An electron in a hard sphere with an axial octupole

In atomic units and without spin, H = ½p² + 20(2z³ − 3x²z − 3y²z) in the continuum ball r < 1, with ψ = 0 at its wall. Enclose E, the lowest level with L_z = 1. Levels are counted within that sector.

Bounds are rounded outwards (lower ones and floors down, upper ones up). Gaps come from the printed numbers.

Split off U = 20(2z³ − 3x²z − 3y²z), which is at least −40 in the ball. The rest separates, and local energies bound its first levels:
level | orbital | at least | with U = −40
1 | 2p | 10.09 | −29.91
2 | 3d | 16.60 | −23.40
3 | 4f | 24.41 | −15.59
4 | 3p | 29.83 | −10.17
5 | 5g | 33.47 | −6.53
6 | 4d | 41.35 | 1.35
7 | 6h | 43.76 | 3.76
8 | 5f | 54.25 | 14.25
9 | 7i | 55.25 | 15.25
10 | 4p | 59.44 | 19.44
11 | 8k | 67.94 | 27.94

Try f = r(1 − r)Y(1, 1), where Y(ℓ, m) are normalized spherical harmonics with Condon–Shortley signs.
  (2z³ − 3x²z − 3y²z)Y(1, 1) = r³[−(6√5/35)Y(2, 1) + (2√30/21)Y(4, 1)], and ⟨r³⟩ = 7/24.
With ⟨½p²⟩ = 21/2, E ≤ 10.5, and the variance is 50.26. Temple's bound E ≥ ⟨H⟩ − variance/(ρ − ⟨H⟩) needs a floor ρ under level 2 but above ⟨H⟩, and −23.40 is too low.

To raise it, replace U by sU − 40(1 − s), so that every level rises with s. A floor ρ for one level then stays valid at larger s. There, each negative root of (H − ρ)v = μ(H − ρ)²v in a basis gives a floor ρ + 1/μ for one of the levels below (Lehmann). With 105 polynomials, and each s chosen beforehand from their Ritz values:
s | floor used | new floors, from level 1 | seconds, given the matrices
0.2 | 27.94 for level 11 | −21.96, −15.41, −7.63, −2.26, 1.53, 9.21, 11.88, 21.96, 23.53, 27.41 | 0.005
0.25 | 27.41 for level 10 | −19.98, −13.41, −5.65, −0.31, 3.55, 11.14, 13.94, 23.83, 25.64 | 0.004
0.45 | 23.83 for level 8 | −12.14, −5.45, 2.20, 7.39, 11.71, 18.75, 22.26 | 0.004
0.5 | 22.26 for level 7 | −10.19, −3.47, 4.15, 9.30, 13.75, 20.64 | 0.004
0.65 | 20.64 for level 6 | −4.38, 2.47, 9.96, 14.99, 19.87 | 0.004
0.75 | 19.87 for level 5 | −0.54, 6.42, 13.80, 18.77 | 0.004
0.85 | 18.77 for level 4 | 3.29, 10.35, 17.62 | 0.004
1 | 17.62 for level 3 | 8.99, 16.22 | 0.004
With ρ = 16.22 as the floor for level 2, the single function f gives about 10.500 − 50.26/5.72, so E ≥ 1.7. Four orthogonal functions, each normalized, do better:
function | row of H | row of H² | coefficient
r(1 − r)Y(1, 1) | 10.500, 2.711, −2.519, 3.650 | 160.51, 237.32, −86.60, 199.27 | 15
r(1 − r)(r − 5/8)Y(1, 1) | 2.711, 32.700, −1.951, 3.635 | 237.32, 1625.19, −136.85, 345.46 | −2
r²(1 − r)Y(2, 1) | −2.519, −1.951, 18.000, 0 | −86.60, −136.85, 490.68, 1.78 | 1
r⁴(1 − r)Y(4, 1) | 3.650, 3.635, 0, 39.000 | 199.27, 345.46, 1.78, 2478.16 | −1
That mixture has ⟨H⟩ ≈ 2224.914/231 ≈ 9.632, ⟨H²⟩ ≈ 24694.73/231 ≈ 106.90 and variance 14.1, so 7.4 ≤ E ≤ 9.7.

Lehmann's lower bound is Temple's for the best mixture. Here it and Ritz's upper bound use polynomials in r, x, y and z that vanish at the wall, and Δ ≈ 7.23 is the distance to level 2.
degree | functions | Lehmann from 16.22 | Ritz | gap/Δ | seconds, given the matrices
2 | 1 | 1.7 | 10.6 | 1.2 | 0.003
3 | 3 | 7.2 | 9.6 | 0.33 | 0.003
4 | 6 | 7.7 | 9.5 | 0.25 | 0.003
5 | 10 | 8.28 | 9.10 | 0.11 | 0.003
6 | 15 | 8.921 | 9.011 | 0.012 | 0.003
8 | 28 | 8.960 | 8.999 | 0.0054 | 0.003
10 | 45 | 8.99558 | 8.99659 | 1.4e-4 | 0.004
12 | 66 | 8.996484 | 8.996525 | 5.7e-6 | 0.006
15 | 105 | 8.99652370 | 8.99652400 | 4.1e-8 | 0.007
The first floor, −23.40, is below E itself.

The best function has ⟨2z³ − 3x²z − 3y²z⟩ ≈ −0.106 (f has 0), and its largest weights are 0.8990 on Y(1, 1), 0.0842 on Y(2, 1), 0.0159 on Y(4, 1), 7.6e-4 on Y(5, 1) and 1.3e-4 on Y(7, 1) (uncertified).

Scaling the applied field:
factor | steps in s | level 2's floor before | after | lower | upper
0.1 | 1 | 12.60 | 16.60 | 10.0839 | 10.0840
0.3 | 2 | 4.60 | 16.58 | 9.9933 | 9.9934
0.7 | 6 | −11.40 | 16.45 | 9.5478 | 9.5479
1 | 8 | −23.40 | 16.22 | 8.9965 | 8.9966
At factor 1.3 no bound was found.